A lower bound worked in full for the cyclobutenyl radical (C₄H₅), (3e, 3o)

The model geometry is C2v, with these bond lengths in Å: C1–C2, C2–C3 1.39; C1–C4, C3–C4 1.52; C1–H1, C3–H3 1.07; C2–H2 1.08; C4–H4, C4–H5 1.09. Angles: C3–C4–C1 84°, H4–C4–C1 116°, H1–C1–C4 133°. Dihedrals: C3–C4–C1–C2 0°, H4–C4–C1–C2 about 116°, H1–C1–C4–C3 180°, H2–C2–C1–C4 180°. H is the Coulomb Hamiltonian of 3 electrons in the 3 natural orbitals of a ²A₂ CASSCF/def2-SVP solution, with 13 inner orbitals (8 a₁, 1 b₁, 4 b₂) kept full.

Orbitals (C2v labels; main atomic weights):
1 (b₁): π(C1–C2, C2–C3); C2 2p 49%, C1/C3 2p 48%
2 (a₂): nonbonding; C1/C3 2p 98%
3 (b₁): π*(C1–C2, C2–C3); C2 2p 50%, C1/C3 2p 47%

With E_pq = Σ_σ a†_pσ a_qσ, and leaving out the constant energy of the nuclei and inner orbitals, H = Σ h_pq E_pq + ½ Σ (pq|rs)(E_pq E_rs − δ_qr E_ps). The integrals below, rounded to whole millihartrees (mEh), define this finite model, whose lower bounds say nothing about the continuum. Those not related to them by permutation symmetry are zero.
h₁₁ = −1131, h₂₂ = −903, h₃₃ = −760, h₁₃ = 43
(11|11) = 408, (22|22) = 395, (33|33) = 422, (11|22) = 355, (11|33) = 405, (22|33) = 359
(12|12) = 86, (13|13) = 95, (23|23) = 90
(11|13) = −46, (12|23) = 83, (13|22) = 45, (13|33) = −49

Enclose its lowest doublet energy E by a trial state and a certificate short enough to check.

Energy bounds are rounded outwards (lower ones down, upper ones up), and floors on eigenvalues and the certificate's constant are rounded down. Gaps come from the printed energies.

The determinant Φ with occupations |210⟩ has E₀ = 2h₁₁ + h₂₂ + (11|11) + 2(11|22) − (12|12) = −2133. These orthogonal functions have its spin:
E₃₂E₂₁Φ, with squared norm 2 and coupling to Φ h₁₃ + (11|13) + (12|23) + (13|22) = 125
E₃₁²Φ/2, with coupling to Φ (13|13) = 95, lies −2h₁₁ + 2h₃₃ − (11|11) + (33|33) − 2(11|22) + 2(22|33) + (12|12) − (23|23) = 760 above it
On Φ and these, H − E₀ has the lower triangle [0; 125, 915; 95, −127, 760]. The coefficients 1, −0.15, −0.14 give E ≤ −2133 − 33.9505/1.0646 ≤ −2164.89. Full CI, which is numerically exact, gives E ≤ −2171.456, so the correlation energy E₀ − E is 38.456 mEh.

On 3 electrons, H is a sum over pairs of K = (h + h′)/2 + v, where h and h′ act on the pair's two electrons and v is their repulsion. A doublet has on average 1.5 singlet and 1.5 triplet pairs. Each costs at least K's lowest eigenvalue for its spin (the D condition). The normalized pair 11 has 2×(−1131)/2 + 408 = −723.0, and 12 has (−1131 − 903)/2 + 355 ± 86. Here are K's blocks, as rounded lower triangles, each with a floor on its eigenvalues that was proved by exact elimination.
Singlet 11, 13, 22, 33: [−723.0; −34.6, −445.5; 86.0, 117.4, −508.0; 95.0, −38.9, 90.0, −338.0] ≥ −775.0
Singlet 12, 23: [−576.0; 149.5, −382.5] ≥ −657.4
Triplet 12, 23: [−748.0; 16.5, −562.5] ≥ −749.5
Triplet 13: −635.5
So E ≥ −1.5×775.0 − 1.5×749.5 ≥ −2286.8, a gap of 300% of the correlation energy.

Holes give the Q condition. The full shell has the Fock elements F₁₁ = −1131 + 408 + 2×355 − 86 + 2×405 − 95 = 616, F₂₂ = −903 + 395 + 2×355 − 86 + 2×359 − 90 = 744, F₃₃ = −760 + 422 + 2×405 − 95 + 2×359 − 90 = 1005 and F₁₃ = −45, and the energy tr(h + F) = −429. Its 3 holes have −F for h and the same repulsion, and form 1.5 singlet and 1.5 triplet pairs.
Singlet 11, 13, 22, 33: [−208.0; −33.2, −310.5; 86.0, 117.4, −349.0; 95.0, −37.5, 90.0, −583.0] ≥ −637.3
Singlet 12, 23: [−239.0; 150.5, −425.5] ≥ −509.3
Triplet 12, 23: [−411.0; 15.5, −605.5] ≥ −606.8
Triplet 13: −500.5
So E ≥ −429 − 1.5×637.3 − 1.5×606.8 ≥ −2295.2, a gap of 322%.

Subtracting squares first does better. Let γ_pq = ⟨E_pq⟩ and Γ_pq,rs = Σ_στ ⟨a†_pσ a†_qτ a_sτ a_rσ⟩ = Γ_qp,sr = Γ_rs,pq in a real state, so that ⟨H⟩ = Σ h_pq γ_pq + ½ Σ (pr|qs) Γ_pq,rs. ‖B‖² is ⟨B†B⟩ summed over any spin components, and P†_pq = a†_p↑a†_q↓ + a†_q↑a†_p↓ (one term if p = q).
s₁ = ‖P†₁₂ + 0.27P†₂₃‖² = 2.1458 − γ₁₁ − 1.0729γ₂₂ − 0.0729γ₃₃ − 0.54γ₁₃ + Γ₁₂,₁₂ + Γ₁₂,₂₁ + 0.0729Γ₂₃,₂₃ + 0.0729Γ₂₃,₃₂ + 0.54Γ₁₂,₂₃ + 0.54Γ₁₂,₃₂
s₂ = ‖P†₁₁ + 0.3P†₂₂ + 0.19P†₃₃‖² = 1.1261 − γ₁₁ − 0.09γ₂₂ − 0.0361γ₃₃ + 0.5Γ₁₁,₁₁ + 0.045Γ₂₂,₂₂ + 0.01805Γ₃₃,₃₃ + 0.3Γ₁₁,₂₂ + 0.19Γ₁₁,₃₃ + 0.057Γ₂₂,₃₃
s₃ = ‖E₂₂ + 0.11E₁₃ − 1‖² = 1 − γ₂₂ + 0.0121γ₃₃ − 0.22γ₁₃ + 0.0121Γ₁₃,₃₁ + Γ₂₂,₂₂ + 0.22Γ₁₂,₃₂

In ⟨H⟩ − 149.7s₁ − 236.4s₂ − 63.4s₃, these coefficients change:
constant: −2.1458×149.7 − 1.1261×236.4 − 63.4 ≥ −650.84
γ₁₁: −1131 + 149.7 + 236.4 = −744.9
γ₂₂: −903 + 1.0729×149.7 + 0.09×236.4 + 63.4 ≈ −657.71
γ₃₃: −760 + 0.0729×149.7 + 0.0361×236.4 − 0.0121×63.4 ≈ −741.32
γ₁₃: 86 + 0.54×149.7 + 0.22×63.4 ≈ 180.79
Γ₁₁,₁₁: 204 − 0.5×236.4 = 85.8
Γ₁₂,₁₂: 355 − 149.7 = 205.3
Γ₁₂,₂₁: 86 − 149.7 = −63.7
Γ₁₃,₃₁: 95 − 0.0121×63.4 ≈ 94.23
Γ₂₂,₂₂: 197.5 − 0.045×236.4 − 63.4 ≈ 123.46
Γ₂₃,₂₃: 359 − 0.0729×149.7 ≈ 348.09
Γ₂₃,₃₂: 90 − 0.0729×149.7 ≈ 79.09
Γ₃₃,₃₃: 211 − 0.01805×236.4 ≈ 206.73
Γ₁₁,₂₂: 86 − 0.3×236.4 = 15.08
Γ₁₁,₃₃: 95 − 0.19×236.4 ≈ 50.08
Γ₁₂,₂₃: 166 − 0.54×149.7 ≈ 85.16
Γ₁₂,₃₂: 90 − 0.54×149.7 − 0.22×63.4 ≈ −4.79
Γ₂₂,₃₃: 90 − 0.057×236.4 ≈ 76.53
Sharing each, unrounded, among its equal moments gives new integrals, and a new K.
Singlet 11, 13, 22, 33: [−573.30; −1.14, −243.88; 15.08, 117.38, −410.79; 50.08, −5.38, 76.53, −327.85] ≥ −583.13
Singlet 12, 23: [−559.71; 85.38, −272.34] ≥ −583.17
Triplet 12, 23: [−432.31; −0.22, −430.52] ≥ −432.34
Triplet 13: at least −432.35
So E ≥ −650.84 − 1.5×583.17 − 1.5×432.35 = −2174.12, a gap of 6.9%, and with the short trial state −2174.12 ≤ E ≤ −2164.89.

What each square buys, with the weights optimized afresh each time:
square | E ≥ with those up to it | E ≥ with all but it
s₁ | −2208.5 | −2284.7
s₂ | −2176.6 | −2208.5
s₃ | −2174.1 | −2176.6

A semidefinite program over all squares of aa, a†a† and a†a (DQG) certifies −2173.307 (a gap of 4.8%, in 0.01 s). Adding T1 and T2′, the sums of two squares of cubic operators whose three-electron terms cancel, gives −2171.457 (exact but for rounding).